Quantum free energy of scalar vibrations on a three-dimensional net with coordination 3, 4 and 5 at T = 1/8

The infinite net has sites A, B, C and D in each cell (r₁,r₂,r₃). The bonds are A–B, A–B(−1,0,0), A–D(0,−1,0), B–C, B–C(1,0,0), C–D, C–D(−1,0,0), D–D(0,0,1) and their translates, where a bare letter means cell 0. Each site has one displacement u, with mass 1. Bonds have energy ½κ(u − u′)², with κ = 1 on every bond. With ħ and Boltzmann's constant 1, bound W, the excess of the quantum over the classical free energy per mode.

Bounds are rounded outwards (lower ones down, upper ones up), and the gaps between them come from the printed numbers.

W is the mean of g = T ln(sinh y/y), y = 4√x, over the eigenvalues x = ω² of D, the matrix of force constants. As a sum of T ln(1 + x/ν²) over Matsubara frequencies ν, g(x) has derivatives of alternating sign. The absolute entries of D map the site weights (2, 2, 3, 5) to (15, 18, 26, 43), at most 9 times as much, so x ≤ 9.

Summing the squares in a row of Dᵏ gives the diagonal of D²ᵏ.
At A, D²: 3² + 3×1² = 12; D⁴: 12² + 8² + 2×7² + 2² + 8×1² = 318; D⁶: 58² + 56² + 2×44² + 22² + 2×13² + 2×12² + 2×11² + 2×10² + 2×3² + 5×2² + 12×1² = 11974; D⁸: 388² + 318² + 2×277² + 182² + 2×125² + 2×109² + 2×94² + 2×78² + 2×48² + 3×32² + 2×29² + 2×18² + 4×17² + 6×16² + 16×3² + 4×2² + 24×1² = 535988.
At B, D²: 4² + 4×1² = 20; D⁴: 20² + 2×8² + 2×7² + 3×2² + 4×1² = 642; D⁶: 110² + 2×57² + 2×44² + 26² + 2×23² + 2×13² + 2×12² + 2×3² + 6×2² + 12×1² = 24884.
At C, D²: 4² + 4×1² = 20; D⁴: 20² + 2×9² + 2×8² + 3×2² + 8×1² = 710; D⁶: 114² + 2×70² + 2×57² + 2×25² + 22² + 4×14² + 2×12² + 2×11² + 2×3² + 6×2² + 16×1² = 32400.
At D, D²: 5² + 5×1² = 30; D⁴: 30² + 2×10² + 2×9² + 8² + 2² + 14×1² = 1344; D⁶: 196² + 2×84² + 2×70² + 56² + 26² + 2×15² + 6×14² + 4×13² + 2×12² + 2×3² + 11×2² + 20×1² = 68812.

For k = 0, 1, …, the moments mₖ = ⟨xᵏ⟩ begin 1, 4, 41/2, 239/2, 1507/2, 10013/2, 69035/2, 489119/2. The means of (9 − x)xᵏ begin 5, 31/2, 65, 322, 1775, 10541.

A Gauss, Radau or Lobatto rule replaces the spectrum by a few weighted nodes with the same moments up to order K, fixing none, one or both ends of x's range as nodes. The others are the roots of a polynomial that is orthogonal under the weight which vanishes at those ends. The rule integrates a Hermite interpolant of g, whose remainder has one sign, so rules with a node at 0 give lower bounds and the others upper bounds.
K = 1: Lobatto gives (5/9) g(0) + (4/9) g(9), so W ≥ 0.490.
   Gauss gives g(4), so W ≤ 0.654.
K = 2: Radau gives (9/41) g(0) + (32/41) g(41/8), so W ≥ 0.600.
   Radau gives (50/59) g(31/10) + (9/59) g(9) ≈ 0.46585 + 0.16822, so W ≤ 0.635.
K = 3: Lobatto gives (113/780) g(0) + 0.7690 g(130/31) + (77/894) g(9) ≈ 0 + 0.5186 + 0.0950, so W ≥ 0.613.
   Gauss, from the roots of 6x² − 50x + 77, gives 0.5392 g((25 − √163)/6) + 0.4608 g((25 + √163)/6) ≈ 0.2208 + 0.4053, so W ≤ 0.627.
K = 4: Radau, from the roots of 231x² − 2257x + 4666, gives (747/9332) g(0) + 0.58902 g(2.9704) + 0.33093 g(6.8002) ≈ 0 + 0.3144 + 0.3058, so W ≥ 0.6202.
   Radau, from the roots of 339x² − 2410x + 3064, gives 0.422129 g(1.65809) + 0.53559 g(5.4511) + 0.042285 g(9) ≈ 0.14871 + 0.42925 + 0.04663, so W ≤ 0.6246.
K = 5: Lobatto, from the roots of 1532x² − 13165x + 23382, gives 0.059079 g(0) + 0.50342 g(2.5081) + 0.41175 g(6.0852) + 0.025755 g(9) ≈ 0 + 0.2388 + 0.3544 + 0.0284, so W ≥ 0.6216.
   Gauss, from the roots of 747x³ − 9393x² + 32542x − 26878, gives 0.27741 g(1.2048) + 0.502468 g(4.11935) + 0.220125 g(7.25019) ≈ 0.07690 + 0.33484 + 0.21188, so W ≤ 0.6237.
K = 6: Radau, from the roots of 13439x³ − 189703x² + 787868x − 902018, gives 0.03714 g(0) + 0.3626205 g(1.88933) + 0.4305863 g(4.75443) + 0.1696575 g(7.4721) ≈ 0 + 0.140540 + 0.315560 + 0.166456, so W ≥ 0.62255.
   Radau, from the roots of 24865x³ − 282257x² + 867070x − 619882, gives 0.22418 g(1.0275) + 0.474242 g(3.61822) + 0.287892 g(6.70588) + 0.013686 g(9) ≈ 0.05496 + 0.28966 + 0.26369 + 0.01509, so W ≤ 0.62340.

Gaps are relative to the last row's midpoint, W ≈ 0.623, and some odd K are skipped.
K | W ≥ | W ≤ | gap/W
6 | 0.62255 | 0.62340 | 0.14%
7 | 0.62280 | 0.62323 | 0.069%
8 | 0.62298 | 0.62318 | 0.032%
10 | 0.623087 | 0.623133 | 0.0074%
12 | 0.623108 | 0.623121 | 0.0021%
14 | 0.6231136 | 0.6231171 | 0.00056%
16 | 0.6231150 | 0.6231161 | 0.00018%
These rules and 16 exact moments took 0.2 s. The Wigner–Kirkwood series begins 4/3 − 164/45 + 61184/2835 − 771584/4725 ≈ −144.0, with growing terms. Over a range of T, K = 8 gives:
T | W ≥ | W ≤
1/2 | 0.290909 | 0.290910
1/4 | 0.461070 | 0.461077
1/8 | 0.62298 | 0.62318
1/16 | 0.74611 | 0.74693
1/32 | 0.8289 | 0.8305

Doubling the mass of every B changes the moments to 1, 7/2, 33/2, 365/4, 1115/2, …, and K = 16 then gives 0.5644588 ≤ W′ ≤ 0.5644600. The reduced isotopic partition-function ratio r per B has ln r = 4(W − W′)/T, so 1.876960 ≤ ln r ≤ 1.877034, where Bigeleisen and Mayer's first-order formula gives 5.33.